Kerr modes with pair creation on an infinite decorated chain of three sites per cell

The a are boson annihilation operators, with no limit on the numbers n = a†a. H is the sum of h over all shifts of the site numbers by multiples of 3. Enclose the ground-state energy per cell, e₀, for
  (a) h = −4a₁†a₁ − 8a₂†a₂ − 4a₃†a₃ + a₁†²a₁² + 2a₂†²a₂² + 2a₃†²a₃² − (6a₁a₂ + 4a₁a₃ + 4a₁a₅ + 6a₂a₅ + 6a₂² + 6a₃a₄ + h.c.)
  (b) h = 4a₁†a₁ + 4a₂†a₂ − 4a₃†a₃ + a₁†²a₁² + 3a₂†²a₂² + 3a₃†²a₃² − (2a₁a₂ + 2a₁a₃ + 2a₁a₅ + 3a₁² + 2a₂a₅ + 6a₂² + 2a₃a₄ + 6a₃² + h.c.)
  (c) h = −4a₁†a₁ − 8a₂†a₂ + a₃†a₃ + a₁†²a₁² + a₂†²a₂² + a₃†²a₃² − (6a₁a₂ + 3a₁a₃ + 6a₁a₅ + 2a₁² + 3a₂a₅ + 8a₂² + 3a₃a₄ + 2a₃² + h.c.)
  (d) h = 2a₁†a₁ − 8a₂†a₂ + 2a₃†a₃ + a₁†²a₁² + a₂†²a₂² + 3a₃†²a₃² − (6a₁a₂ + 3a₁a₃ + 4a₁a₅ + 3a₁² + 3a₂a₅ + 6a₂² + 3a₃a₄ + 2a₃² + h.c.)

Bounds are rounded outwards (lower ones down, upper ones up). Percentages come from the rounded numbers as printed.

(a) With |A|² = A†A, put each term that changes the n's into a square:
  6|a₁ − a₂†|² = 6 + 6a₁†a₁ + 6a₂†a₂ − (6a₁a₂ + h.c.)
  (2/3)|2a₁ − 3a₃†|² = 6 + (8/3)a₁†a₁ + 6a₃†a₃ − (4a₁a₃ + h.c.)
  4|a₁ − a₅†|² = 4 + 4a₁†a₁ + 4a₅†a₅ − (4a₁a₅ + h.c.)
  6|a₂ − a₅†|² = 6 + 6a₂†a₂ + 6a₅†a₅ − (6a₂a₅ + h.c.)
  |3a₃ − 2a₄†|² = 4 + 9a₃†a₃ + 4a₄†a₄ − (6a₃a₄ + h.c.)
  (3/5)|−10 + a₂²|² = 60 + (3/5)a₂†²a₂² − (6a₂² + h.c.)
Since a†²a² = n(n − 1), what is left, up to shifts, is −86 and a function of each whole number n:
  n₁(n₁ − 1) − (62/3)n₁ ≥ −352/3, at n₁ = 11
  (7/5)n₂(n₂ − 1) − 30n₂ ≥ −176, at n₂ = 11
  2n₃(n₃ − 1) − 19n₃ ≥ −55, at n₃ = 5
The squares are nonnegative, so adding all this gives e₀ ≥ −1303/3 ≥ −434.3334.

For an upper bound, take coherent states with α = (3.2, 3.2, 2.2) in every cell, which replace each a and a† by its α. Then ⟨h⟩ = −4·10.24 − 8·10.24 − 4·4.84 + 104.8576 + 2·104.8576 + 2·23.4256 − 12·10.24 − 8·7.04 − 8·10.24 − 12·10.24 − 12·10.24 − 12·7.04 = −372.176.

Hence −434.3334 ≤ e₀ ≤ −372.176, a gap of 17% of the trial energy's depth below the vacuum (at 0).

(b) Take
  2|a₁ − a₂†|² = 2 + 2a₁†a₁ + 2a₂†a₂ − (2a₁a₂ + h.c.)
  2|a₁ − a₃†|² = 2 + 2a₁†a₁ + 2a₃†a₃ − (2a₁a₃ + h.c.)
  2|a₁ − a₅†|² = 2 + 2a₁†a₁ + 2a₅†a₅ − (2a₁a₅ + h.c.)
  2|a₂ − a₅†|² = 2 + 2a₂†a₂ + 2a₅†a₅ − (2a₂a₅ + h.c.)
  (1/6)|4a₃ − 3a₄†|² = 3/2 + (8/3)a₃†a₃ + (3/2)a₄†a₄ − (2a₃a₄ + h.c.)
  (3/5)|−5 + a₁²|² = 15 + (3/5)a₁†²a₁² − (3a₁² + h.c.)
  (1/4)|−8 + 3a₂²|² = 16 + (9/4)a₂†²a₂² − (6a₂² + h.c.)
  (3/7)|−7 + 2a₃²|² = 21 + (12/7)a₃†²a₃² − (6a₃² + h.c.)
What is left, up to shifts, is −123/2 and
  (2/5)n₁(n₁ − 1) − (7/2)n₁ ≥ −19/2, at n₁ = 5
  (3/4)n₂(n₂ − 1) − 4n₂ ≥ −15/2, at n₂ = 3
  (9/7)n₃(n₃ − 1) − (26/3)n₃ ≥ −404/21, at n₃ = 4
So e₀ ≥ −4105/42 ≥ −97.7381.

For an upper bound, take coherent states with α = (2, 1.6, 1.8) in every cell. Then ⟨h⟩ = 4·4 + 4·2.56 − 4·3.24 + 16 + 3·6.5536 + 3·10.4976 − 4·3.2 − 4·3.6 − 4·3.2 − 6·4 − 4·2.56 − 12·2.56 − 4·3.6 − 12·3.24 = −77.8064.

Hence −97.7381 ≤ e₀ ≤ −77.8064, a gap of 26% of the trial energy's depth below the vacuum (at 0).

(c) Take
  |3a₁ − 2a₂†|² = 4 + 9a₁†a₁ + 4a₂†a₂ − (6a₁a₂ + h.c.)
  (1/2)|2a₁ − 3a₃†|² = 9/2 + 2a₁†a₁ + (9/2)a₃†a₃ − (3a₁a₃ + h.c.)
  |3a₁ − 2a₅†|² = 4 + 9a₁†a₁ + 4a₅†a₅ − (6a₁a₅ + h.c.)
  3|a₂ − a₅†|² = 3 + 3a₂†a₂ + 3a₅†a₅ − (3a₂a₅ + h.c.)
  (1/2)|3a₃ − 2a₄†|² = 2 + (9/2)a₃†a₃ + 2a₄†a₄ − (3a₃a₄ + h.c.)
  (1/6)|−12 + a₁²|² = 24 + (1/6)a₁†²a₁² − (2a₁² + h.c.)
  (2/3)|−12 + a₂²|² = 96 + (2/3)a₂†²a₂² − (8a₂² + h.c.)
  (1/3)|−6 + a₃²|² = 12 + (1/3)a₃†²a₃² − (2a₃² + h.c.)
What is left, up to shifts, is −299/2 and
  (5/6)n₁(n₁ − 1) − 26n₁ ≥ −216, at n₁ = 16
  (1/3)n₂(n₂ − 1) − 22n₂ ≥ −374, at n₂ = 33
  (2/3)n₃(n₃ − 1) − 8n₃ ≥ −28, at n₃ = 6
So e₀ ≥ −1535/2 = −767.5.

For an upper bound, take coherent states with α = (3.5, 4.5, 2.5) in every cell. Then ⟨h⟩ = −4·12.25 − 8·20.25 + 6.25 + 150.0625 + 410.0625 + 39.0625 − 12·15.75 − 6·8.75 − 12·15.75 − 4·12.25 − 6·20.25 − 16·20.25 − 6·8.75 − 4·6.25 = −608.0625.

Hence −767.5 ≤ e₀ ≤ −608.0625, a gap of 26% of the trial energy's depth below the vacuum (at 0).

(d) Take
  |3a₁ − 2a₂†|² = 4 + 9a₁†a₁ + 4a₂†a₂ − (6a₁a₂ + h.c.)
  (3/2)|a₁ − 2a₃†|² = 6 + (3/2)a₁†a₁ + 6a₃†a₃ − (3a₁a₃ + h.c.)
  (1/3)|4a₁ − 3a₅†|² = 3 + (16/3)a₁†a₁ + 3a₅†a₅ − (4a₁a₅ + h.c.)
  3|a₂ − a₅†|² = 3 + 3a₂†a₂ + 3a₅†a₅ − (3a₂a₅ + h.c.)
  (3/2)|2a₃ − a₄†|² = 3/2 + 6a₃†a₃ + (3/2)a₄†a₄ − (3a₃a₄ + h.c.)
  (3/10)|−10 + a₁²|² = 30 + (3/10)a₁†²a₁² − (3a₁² + h.c.)
  (1/2)|−12 + a₂²|² = 72 + (1/2)a₂†²a₂² − (6a₂² + h.c.)
  |−2 + a₃²|² = 4 + a₃†²a₃² − (2a₃² + h.c.)
What is left, up to shifts, is −247/2 and
  (7/10)n₁(n₁ − 1) − (46/3)n₁ ≥ −275/3, at n₁ = 11
  (1/2)n₂(n₂ − 1) − 21n₂ ≥ −231, at n₂ = 21
  2n₃(n₃ − 1) − 10n₃ ≥ −18, at n₃ = 3
So e₀ ≥ −2785/6 ≥ −464.1667.

For an upper bound, take coherent states with α = (3, 4, 1.5) in every cell. Then ⟨h⟩ = 2·9 − 8·16 + 2·2.25 + 81 + 256 + 3·5.0625 − 12·12 − 6·4.5 − 8·12 − 6·9 − 6·16 − 12·16 − 6·4.5 − 4·2.25 = −398.3125.

Hence −464.1667 ≤ e₀ ≤ −398.3125, a gap of 17% of the trial energy's depth below the vacuum (at 0).